Bounds on the charge dispersion of a superconducting island with Josephson energy −30 cos φ + 2 cos 3φ − 8 cos 4φ − 10 cos 6φ

A superconducting island has H = 4(n − g)² + V in units of its charging energy e²/2C, with V = −30 cos φ + 2 cos 3φ − 8 cos 4φ − 10 cos 6φ. The phase φ has period 2π, and n = −i d/dφ counts Cooper pairs, with no cut-off. The offset charge is g. Bound the charge dispersion, Δ, which is the ground energy at g = ½ minus that at g = 0.

Bounds, including derived ones, are rounded outwards (lower ones down, upper ones up). The relative width of Δ's interval comes from the printed numbers.

Gauging g away makes ψ periodic at g = 0 and antiperiodic at g = ½. Let E₀ be the lowest periodic level, and E₊ and E₋ the lowest even and odd antiperiodic ones, so that Δ = min(E₊, E₋) − E₀. In z = cos φ, V = −320z⁶ + 416z⁴ + 8z³ − 116z² − 36z + 2. Each of these states has the sign of a known function G, so μₜ = ∫zᵗ Gψ dφ are moments of a positive measure (Handy and Bessis). Write (H − E)Gh = GR, with primes for d/dz. Then ∫GRψ = 0 for h = zᵗ is their recursion, and their Hankel minors are nonnegative.
For E₀, with G = 1 and μ₀ = 1:
  R = (4z² − 4)h″ + 4zh′ + (−320z⁶ + 416z⁴ + 8z³ − 116z² − 36z + 2 − E)h
  −320μₜ₊₆ + 416μₜ₊₄ + 8μₜ₊₃ − 116μₜ₊₂ − 36μₜ₊₁ + [2(2t² + 1) − E]μₜ − 4t(t − 1)μₜ₋₂ = 0
  μ₆ = (2 − E − 36μ₁ − 116μ₂ + 8μ₃ + 416μ₄)/320
  μ₇ = (6μ₁ − Eμ₁ − 36μ₂ − 116μ₃ + 8μ₄ + 416μ₅)/320
  μ₈ = (−54 − 13E − 468μ₁ − 1328μ₂ − 10Eμ₂ − 256μ₃ + 4248μ₄ + 80μ₅)/3200
  μ₄μ₆ − μ₅² = (2μ₄ − Eμ₄ − 36μ₁μ₄ − 116μ₂μ₄ + 8μ₃μ₄ + 416μ₄² − 320μ₅²)/320 ≥ 0
For E₊, with G = cos(φ/2) and μ₀ = 1:
  R = (4z² − 4)h″ + (8z − 4)h′ + (−320z⁶ + 416z⁴ + 8z³ − 116z² − 36z + 3 − E)h
  −320μₜ₊₆ + 416μₜ₊₄ + 8μₜ₊₃ − 116μₜ₊₂ − 36μₜ₊₁ + [(4t² + 4t + 3) − E]μₜ − 4tμₜ₋₁ − 4t(t − 1)μₜ₋₂ = 0
  μ₆ = (3 − E − 36μ₁ − 116μ₂ + 8μ₃ + 416μ₄)/320
  μ₇ = (−4 + 11μ₁ − Eμ₁ − 36μ₂ − 116μ₃ + 8μ₄ + 416μ₅)/320
  μ₈ = (−41 − 13E − 548μ₁ − 1238μ₂ − 10Eμ₂ − 256μ₃ + 4248μ₄ + 80μ₅)/3200
  μ₄μ₆ − μ₅² = (3μ₄ − Eμ₄ − 36μ₁μ₄ − 116μ₂μ₄ + 8μ₃μ₄ + 416μ₄² − 320μ₅²)/320 ≥ 0
For E₋, with G = sin(φ/2) and μ₀ = 1:
  R = (4z² − 4)h″ + (8z + 4)h′ + (−320z⁶ + 416z⁴ + 8z³ − 116z² − 36z + 3 − E)h
  −320μₜ₊₆ + 416μₜ₊₄ + 8μₜ₊₃ − 116μₜ₊₂ − 36μₜ₊₁ + [(4t² + 4t + 3) − E]μₜ + 4tμₜ₋₁ − 4t(t − 1)μₜ₋₂ = 0
  μ₆ = (3 − E − 36μ₁ − 116μ₂ + 8μ₃ + 416μ₄)/320
  μ₇ = (4 + 11μ₁ − Eμ₁ − 36μ₂ − 116μ₃ + 8μ₄ + 416μ₅)/320
  μ₈ = (−41 − 13E − 388μ₁ − 1238μ₂ − 10Eμ₂ − 256μ₃ + 4248μ₄ + 80μ₅)/3200
  μ₄μ₆ − μ₅² = (3μ₄ − Eμ₄ − 36μ₁μ₄ − 116μ₂μ₄ + 8μ₃μ₄ + 416μ₄² − 320μ₅²)/320 ≥ 0

An h with R > 0 contradicts this, and so excludes E. For G = 1 and E = −22.4,
  h = −z⁸ + z⁶ − 0.2z⁴ − 0.3z³ − 0.24z + 0.01
  h′ = −8z⁷ + 6z⁵ − 0.8z³ − 0.9z² − 0.24
  h″ = −56z⁶ + 30z⁴ − 2.4z² − 1.8z
  R = 320z¹⁴ − 736z¹² − 8z¹¹ + 596z¹⁰ + 140z⁹ − 479.6z⁸ − 85.6z⁷ + 410z⁶ − 57.84z⁵ − 124.64z⁴ + 9.8z³ + 17.08z² + 0.024z + 0.244
R is positive for −1 < z < 1, with minimum 0.086 at z ≈ 0.651. Here h changes sign at z ≈ 0.0416. Kept only where h < 0, so that hR < 0, the test function is a trial state of energy below E, so E₀ < −22.4.
For G = cos(φ/2) and E = −28,
  h = z⁶ − z⁴ − 0.4z³ + z² − 0.4z + 0.36
  h′ = 6z⁵ − 4z³ − 1.2z² + 2z − 0.4
  h″ = 30z⁴ − 12z² − 2.4z + 2
  R = −320z¹² + 736z¹⁰ + 136z⁹ − 852z⁸ − 82.4z⁷ + 612.6z⁶ − 100z⁵ − 186.04z⁴ − 2.32z³ + 80.44z² − 26.96z + 4.76
R is positive for −1 < z < 1. As h > 0 too, the local energy E + R/h exceeds E, and E₊ > −28 (Barta).
The table has the best bounds found as more moments are used, each with an exactly checked h. Diagonalization guides the search for E.

moments up to | E₀ | E₊ | E₋ | Δ | seconds
z⁶ | [−46.1, 40.8] | [−45.1, 41.7] | [−45.1, 41.5] | ≤ 87.6 | 0.1
z⁸ | [−39.3, −7.3] | [−38.5, −7.4] | [−26.3, 2.3] | ≤ 31.9 | 0.1
z¹⁰ | [−32.6, −9.6] | [−30.8, −11.0] | [−20.5, −0.3] | ≤ 21.6 | 0.2
z¹² | [−27.3, −18.3] | [−26.6, −20.1] | [−11.1, −1.9] | ≤ 7.2 | 0.2
z¹⁶ | [−24.53, −23.77] | [−24.41, −23.87] | [−6.93, −6.47] | ≤ 0.66 | 0.2
z²⁰ | [−24.173, −24.140] | [−24.167, −24.145] | [−6.6462, −6.6418] | ≤ 0.028 | 0.4
z²⁴ | [−24.1572, −24.1560] | [−24.15687, −24.15620] | [−6.6444, −6.6431] | ≤ 0.001 | 0.6
z²⁸ | [−24.156577, −24.156547] | [−24.156550, −24.156531] | [−6.643730, −6.643711] | ≤ 0.000046 | 0.8
z³² | [−24.15656214, −24.15656165] | [−24.15654068, −24.15654038] | [−6.643719158, −6.643719084] | [0.00002097, 0.00002176] | 1
z⁴⁰ | [−24.1565618948, −24.1565618943] | [−24.1565405322, −24.1565405316] | [−6.6437191159, −6.6437191157] | [0.0000213621, 0.0000213632] | 2

The last interval for Δ has a width of 5.1×10⁻⁵ times its midpoint. At g = ½ the ground state is even about φ = 0 in this gauge, and the first excitation energy lies in [17.5128214157, 17.5128214165].

The same method gives Δ as the capacitance is scaled, with V and the unit of energy kept. The factors 2 and 3 were not tried, as diagonalization gives too small a Δ there.

factor | Δ
0.5 | [0.0033992, 0.0034023]
1 | [0.0000213621, 0.0000213632]